Rabi-coupled bosons on the square lattice at filling 1

Each site of the infinite square lattice holds any number of bosons a and b, with n = n_a + n_b. A site has 4 neighbours.
H = −Σ_⟨ij⟩ K_ij + Σ u_i, with K_ij = a_i†a_j + b_i†b_j + h.c. and u = 4n_a(n_a − 1) + 4n_b(n_b − 1) − 4n_a n_b − (2/3)(a†b + b†a).
Bound e, the lowest energy per site at mean density ⟨n⟩ = 1.

Bounds and percentage ranges are rounded outwards (lower ends down, upper ends up). Gaps and other percentages come from the printed numbers.

Anderson's bound writes H as a sum of overlapping cluster Hamiltonians h, each at least its lowest level. A chemical potential handles the density: replacing u by v = u + 4.2n shifts e by 4.2. Each h conserves N = Σ n, so small N can be diagonalized (levels at or near the minimum are rounded down, to certified floors). For the tail of large N, h is bounded by a sum of one-site floors, since ±K_ij ≤ n_i + n_j, and minimizing over the composition, with a†b + b†a ≤ n, gives u ≥ n² − (14/3)n.
A bond has h = −K₁₂ + ¼(v₁ + v₂). On |b, b⟩, |a, b⟩, |a, a⟩, |b², 0⟩, |ab, 0⟩, |a², 0⟩ (symmetrized) it is [2.1, −(1/6)√2, 0, −2, 0, 0; −(1/6)√2, 2.1, −(1/6)√2, 0, −2, 0; 0, −(1/6)√2, 2.1, 0, 0, −2; −2, 0, 0, 4.1, −(1/6)√2, 0; 0, −2, 0, −(1/6)√2, 1.1, −(1/6)√2; 0, 0, −2, 0, −(1/6)√2, 4.1]. For N = 0…5 the lowest levels are 0, −0.117, −0.5339, −0.473, −0.499, −0.039, and none is below 0.454 from there to N = 8. For whole n the floor is 0.25n² − (67/60)n ≥ n − 67/15 on each end, so h ≥ N − 134/15, which is at least 0.0666 from N = 9 on. So e ≥ −4.2 + 2 × (−0.5339) ≥ −5.268.

Trial states bound e from above. The best Gutzwiller product of one-site states that was found has probabilities P(0), P(1), … ≈ 0.347, 0.370, 0.226, 0.050, 0.006, 0.001, <0.001, … with |⟨a⟩| = 0.67 and |⟨b⟩| = 0.67. From its unrounded amplitudes, on-site energy −1.031 and hopping −3.568 give e ≤ −4.599. Products of clusters of 2 sites, holding 1/4 of the bonds, give −4.612.

In the table, a cluster's bonds first have equal weights within a class, each with its share of its ends. Then each u, n and bond gets its own weight. The chemical potential is optimized for every entry. Sectors up to the listed N are certified one by one, on symmetric states, which hold the lowest level by Perron–Frobenius. Gaps from the reweighted bounds to −4.612 are relative to T = 3.57, the size of the hopping energy in the cluster product.
clusters | sites | N ≤ | states in the largest sector | e ≥ (equal) | e ≥ (reweighted) | gap | seconds
bonds | 2 | 18 | 670 | −5.268 | −5.268 | 18% | 0.3
pairs of adjacent bonds | 3 | 14 | 5916 | −4.905 | −4.900 | 8.1% | 1
4-rings | 4 | 18 | 62799 | −4.848 | −4.848 | 6.6% | 10

At the optimum the 4-site cluster has N = 4, and P(n) ≈ 0.321, 0.395, 0.249, 0.033, 0.002, <0.001, …, against 0.347, 0.370, 0.227, 0.050, 0.006, <0.001, … in the cluster product. Thus −4.848 ≤ e ≤ −4.612, and the Gutzwiller bound is too high by 0.36% to 7.0% of T.

With the hopping scaled by s, using reweighted pairs of adjacent bonds:
s | e ≥ | Gutzwiller e ≤
1/4 | −2.381 | −2.221
1/2 | −3.116 | −2.906
3/4 | −3.983 | −3.725
5/4 | −5.845 | −5.504
3/2 | −6.805 | −6.429
2 | −8.748 | −8.316
As e is concave in s, the true hopping energy at s = 1 is at least (−8.748 + 4.612)/1 = −4.136 and at most (−4.612 + 3.116)/0.5 = −2.992.